Barta bounds for the even (0,0) level of charges 5 and 2 in a plane at R = 0.2

An electron in ℝ² has H = −½Δ − 5/r_A − 2/r_B in atomic units, with A and B fixed 0.2 apart. With ξ = (r_A+r_B)/0.2 and η = (r_B−r_A)/0.2, the even (0,0) state is f(ξ)g(η), where f has no node and g has no node. We enclose its energy E without any integral.

Bounds are rounded outwards (lower ones down, upper ones up). Gaps come from the printed bounds.

The atomic ψ = exp(−10r_A) has Hψ/ψ = −50 − 2/r_B, which has no floor. With both cusps, exp(−10r_A − 4r_B) has Hψ/ψ = −58 − 40cos θ, where AB subtends θ at the electron, so −98 ≤ E ≤ −18.

For E = −50p², 2r_Ar_B(H−E) acts on fg as the sum of
X = −(ξ²−1)∂² − ξ∂ + p²(ξ²−1) − 1.4ξ and Y = −(1−η²)∂² + η∂ + p²(1−η²) − 0.6η.
X's lowest eigenvalue α and Y's lowest β grow with p and cancel at this level, so α + β ≥ 0 at some p proves E ≥ −50p². By Barta's inequality they lie within the ranges of Xf/f and Yg/g for positive trial functions.

From below, take p = 1.118, t = (ξ−1)/(ξ+1) in [0,1), and f = (ξ+1)^(0.127) e^(−1.118ξ)h(t). Then Xf/f has the term (2.236×0.627 − 1.4)ξ ≥ 0.001972, and the rest is −0.3475 + 0.0474t − [t(1−t)²h″ + (0.5 − 6.218t + 1.246t²)h′]/h. Put h = exp(∫v dt) with v = −0.008. That makes the rest
−0.3435 − 0.0024t + 0.0101t² − (6×10⁻⁵)t³,
whose turning and end values are −0.3435 at t = 0, −0.3436 at 0.12 and −0.3359 at 1. Adding the ξ term's 0.001972, α ≥ −0.342.
Put g = exp(∫v dη) with v = 0.729 + 0.344η − 0.129η². Then Yg/g = 1.2499 − 0.6η − 1.2499η² − (1−η²)(0.8754 + 0.2436η − 0.0697η² − 0.0888η³ + 0.0166η⁴) + η(0.729 + 0.344η − 0.129η²)
= 0.3745 − 0.1146η + 0.0393η² + 0.2033η³ − 0.0864η⁴ − 0.0888η⁵ + 0.0166η⁶,
whose turning and end values are 0.3440 at η = −1, 0.4139 at −0.48, 0.3443 at 0.46, 0.3522 at 0.83 and 0.3440 at 1. So β ≥ 0.344, α + β ≥ 0.002, and E ≥ −50(1.118)² ≥ −62.50. Here and below, coefficients are shown rounded, but each step and value uses the exact ones.

From above, take p = 1.1, and f = (ξ+1)^(0.13) e^(−1.1ξ)h(t). Then Xf/f has the term (2.2×0.63 − 1.4)ξ ≤ −0.014, and the rest is −0.351 + 0.048t − [t(1−t)²h″ + (0.5 − 6.14t + 1.24t²)h′]/h. Put h = exp(∫v dt) with v = −0.01. That makes the rest
−0.346 − 0.013t + 0.013t² − 0.0001t³,
whose turning and end values are −0.346 at t = 0, −0.350 at 0.54 and −0.347 at 1. Adding the ξ term's −0.014, α ≤ −0.36.
Put g = exp(∫v dη) with v = 0.77 + 0.27η − 0.1η². Then Yg/g = 1.21 − 0.6η − 1.21η² − (1−η²)(0.863 + 0.216η − 0.081η² − 0.054η³ + 0.01η⁴) + η(0.77 + 0.27η − 0.1η²)
= 0.347 − 0.046η + 0.004η² + 0.170η³ − 0.091η⁴ − 0.054η⁵ + 0.01η⁶,
whose turning and end values are 0.200 at η = −1, 0.356 at −0.29, 0.337 at 0.35, 0.348 at 0.83 and 0.340 at 1. So β ≤ 0.36, α + β ≤ 0, and E ≤ −50(1.1)² ≤ −60.5.

At p = 1.118, α's floor −0.342 becomes −0.346 without the coefficient −0.008. At p = 1.118, β's floor 0.344 becomes −0.39 without the coefficient 0.729, 0.00 without the coefficient 0.344 and 0.21 without the coefficient −0.129. Without (ξ+1)^(0.127), Xf/f would fall like −0.282ξ and give no bound.

Tuning p and the polynomials in the two exponents, of the listed degrees in t and η, gives these bounds on E. It starts from a fit to the finite-difference results below. The slack is how far the floors lie under α and β at the true p.
degrees | lower | upper | gap/(−E) | slack under α, β | time
0, 0 | −206 | −30 | 285% | 0.004, 0.9 | 5 ms
0, 1 | −98.1 | −56.4 | 67% | 0.004, 0.3 | 50 ms
1, 2 | −66.0 | −60.3 | 9.2% | 0.0001, 0.07 | 0.1 s
1, 3 | −62.4 | −61.2 | 1.9% | 0.0001, 0.01 | 0.1 s
2, 4 | −61.88 | −61.76 | 0.19% | 4×10⁻⁶, 0.001 | 0.1 s
3, 6 | −61.825 | −61.806 | 0.031% | <10⁻⁶, 0.0002 | 90 ms
4, 8 | −61.8160 | −61.8146 | 0.0023% | <10⁻⁶, 1×10⁻⁵ | 0.1 s

Finite differences, uncertified, give E ≈ −61.8153 and α = −β ≈ −0.3489. At degree 3, the best Yg/g touches its floor at −1.00 (weight 0.07), 0.45 (weight 0.45) and 1.00 (weight 0.48), the weights being the Lagrange multipliers of the search for the highest floor. As a distribution these have ⟨η⟩ = 0.61 and ⟨η²⟩ = 0.64, against the true 0.61 and 0.63.